Error bounds on the spin population of H in triplet TiH₂

TiH₂ lies in the yz plane, with z pointing from Ti along the bisector of its two equal bonds. It has Ti–H = 1.76 Å and ∠HTiH = 126°. Ĥ is the Coulomb Hamiltonian of 6 electrons (18 more are frozen) in 8 orbitals: 6a₁² 3b₂² 7a₁¹ 8a₁¹ of Hartree–Fock (ROHF) in def2-TZVP, and the 4 virtual combinations closest to the MINAO space. Its rounded integrals define a finite-basis problem, not the continuum one. Energies are in mEh, with totals counted from E(ROHF) = −849.517 Eh. The spin-averaged Fock levels are 6a₁ −403 (63% on H), 3b₂ −357 (89% on H), 7a₁ −87 (100% on Ti), 8a₁ −79 (100% on Ti), 3b₁ 194 (100% on Ti), 1a₂ 197 (100% on Ti), 9a₁ 225 (65% on Ti) and 4b₂ 233 (90% on Ti). Percentages are uncertified weights of orbitals on sets of like atoms and, below, of vectors in excitations i → a of the ROHF determinant (only the largest are listed).

ψ is the lowest of 366 ³A₁ states (in C₂v), and A is the spin population of H, n↑ − n↓ on that atom for the largest S_z, averaged over the 2 such atoms. Operators are projected on these states. Atomic orbitals are the valence MINAO functions, projected on the active orbitals and Löwdin-orthogonalized. Enclose ⟨A⟩ in ψ from the means E, a and standard deviations σ, Δ of Ĥ, A in trial states φ: Ritz vectors in the Hartree–Fock determinant's Krylov spaces. A sharp floor under the second level may be used. Bounds are rounded outwards. Widths are taken from the printed bounds; other table entries, intermediate steps and diagnostics use unrounded values.

As an exception, ratios quoted in the text come from the printed numbers. Bounds on sin θ and the margin after ± are rounded up, and the worst-case cos θ down.

The one-electron matrix of n↑ has the rounded eigenvalues 0 (×6), 0.5 (×2). Filling the unrounded ones from either end with 4 up spins and 2 down spins gives A₋ = −1 ≤ A ≤ A₊ = 1. The determinant's Δ² = 0.283² is 72% 6a₁ → 9a₁ and 28% 3b₂ → 4b₂, and its σ² = 102² is 28% 3b₂² → 9a₁², 23% 6a₁² → 9a₁² and 18% 6a₁ 3b₂ → 9a₁ 4b₂. The second ³A₁ level (70% 3b₂ 7a₁ → 3b₁ 1a₂), rounded down, is β = 156. A verified Cholesky factorization of Ĥ − β plus a rank-one term proves that only ψ lies below it (this step needs the whole matrix, and is not timed below).

Write ψ = φ cos θ + χ sin θ, with χ ⊥ φ. Any admixture of levels above β adds to the spread of φ's energy, so (Temple, Eckart) tan θ ≤ σ/(β − E), which for Krylov 2 is 36.21/(156 + 11.9): at worst, sin θ = 0.2109 and cos θ = 0.9775. If B ⪰ 0 has mean b in φ, Cauchy–Schwarz gives ⟨B⟩ ≥ ⟨ψ|B|φ⟩²/b ≥ (b cos θ − Δ sin θ)²/b for a positive bracket (Weinhold). Here a = −0.016 and Δ = 0.2944. For B = A + 1 the bracket is 0.984×0.9775 − 0.2944×0.2109 = 0.900, so ⟨A⟩ ≥ −1 + 0.900²/0.984 ≈ −0.18. For B = 1 − A the bracket is 1.016×0.9775 − 0.2944×0.2109 = 0.931, so ⟨A⟩ ≤ 1 − 0.931²/1.016 ≈ 0.15. Without Δ, the bound a ± (A₊ − A₋) sin θ = −0.016 ± 0.422 is 2.6 times as wide.

The same steps for each trial state, with the milliseconds taken to find it, give:
φ | dimension | ms | E | σ | a | Δ | sin θ ≤ | lower | upper
ROHF | 1 | <0.1 | 0.0 | 102 | 0.001 | 0.283 | 0.546 | −0.54 | 0.54
Krylov 2 | 2 | 0.6 | −11.9 | 36.2 | −0.016 | 0.294 | 0.211 | −0.18 | 0.15
Krylov 4 | 4 | 1 | −14.6 | 16.8 | −0.041 | 0.291 | 0.0979 | −0.11 | 0.03
Krylov 6 | 6 | 1 | −15.1 | 8.08 | −0.047 | 0.291 | 0.0472 | −0.077 | −0.017
Krylov 8 | 8 | 2 | −15.1 | 2.04 | −0.047 | 0.292 | 0.0120 | −0.055 | −0.040
Krylov 12 | 12 | 2 | −15.1 | 0.273 | −0.0469 | 0.292 | 0.00160 | −0.0479 | −0.0459
Krylov 16 | 16 | 2 | −15.1 | 0.0438 | −0.04686 | 0.292 | 0.000257 | −0.04701 | −0.04670

The ROHF value, 0.000516, is first excluded by Krylov 6, and Krylov 16 proves that correlation in this space lowers ⟨A⟩ by 0.04721 to 0.04753. ⟨A⟩ is negative, as Krylov 6 is the first to prove, which no single ROHF determinant can reproduce. The width at Krylov 16 is 0.65% of 0.0474, the distance from ROHF's 0.0005 to the uncertified true −0.0469.

Diagonalization (uncertified) gives E₀ = −15.14 and ⟨A⟩ = −0.046868, and locates the slack. For some of the trial states, the table compares the bound on sin θ that an exact E₀ would allow with the true value, and then shows what the error χ is made of and how much it changes ⟨A⟩:
φ | E − E₀ | Eckart's √((E − E₀)/(β − E₀)) | true sin θ | χ | unsigned cosine of χ and (A − a)φ | linear term, sin 2θ ⟨χ, Aφ⟩ | ⟨A⟩ − a
Krylov 2 | 3.2 | 0.14 | 0.11 | 69% singles | 0.48 | −0.031 | −0.031
Krylov 4 | 0.49 | 0.054 | 0.042 | 72% singles | 0.25 | −0.0061 | −0.0061
Krylov 6 | 0.080 | 0.022 | 0.015 | 67% singles | 0.019 | 0.00016 | 0.00018
Krylov 8 | 0.0063 | 0.0061 | 0.0042 | 57% doubles | 0.20 | 0.00048 | 0.00048
Krylov 12 | 0.00015 | 0.00095 | 0.00078 | 77% doubles | 0.022 | 1.0×10⁻⁵ | 1.0×10⁻⁵

At Krylov 4, the bound on sin θ is 2.3 times the truth: it allows for an error only 171 above E₀, while the root-mean-square excitation is 395.

With Krylov 16's sin θ ≤ 0.000257, other observables are bounded too:
observable | range | ROHF | a | Δ | lower | upper
mean square charge of Ti, (n − 4)², where n counts the electrons in its valence atomic orbitals | [0, 4] | 1.8193 | 1.5688 | 1.51 | 1.5680 | 1.5696
valence population of Ti, the number of electrons in its atomic orbitals | [2, 6] | 2.9135 | 3.01132 | 0.769 | 3.01092 | 3.01172

Varying ∠HTiH, with new orbitals, Krylov 16 gives:
∠HTiH | β − E | σ | sin θ ≤ | range | a | Δ | lower | upper
90° | 153 | 0.0479 | 0.000314 | [−1, 1] | −0.05083 | 0.317 | −0.05104 | −0.05063
120° | 172 | 0.0422 | 0.000245 | [−1, 1] | −0.04744 | 0.298 | −0.04759 | −0.04729
126° | 171 | 0.0438 | 0.000257 | [−1, 1] | −0.04686 | 0.292 | −0.04701 | −0.04670
140° | 165 | 0.0486 | 0.000295 | [−1, 1] | −0.04407 | 0.277 | −0.04424 | −0.04390
160° | 157 | 0.0455 | 0.000291 | [−1, 1] | −0.03712 | 0.252 | −0.03727 | −0.03697

So ⟨A⟩ rises at each step from 90° to 160°.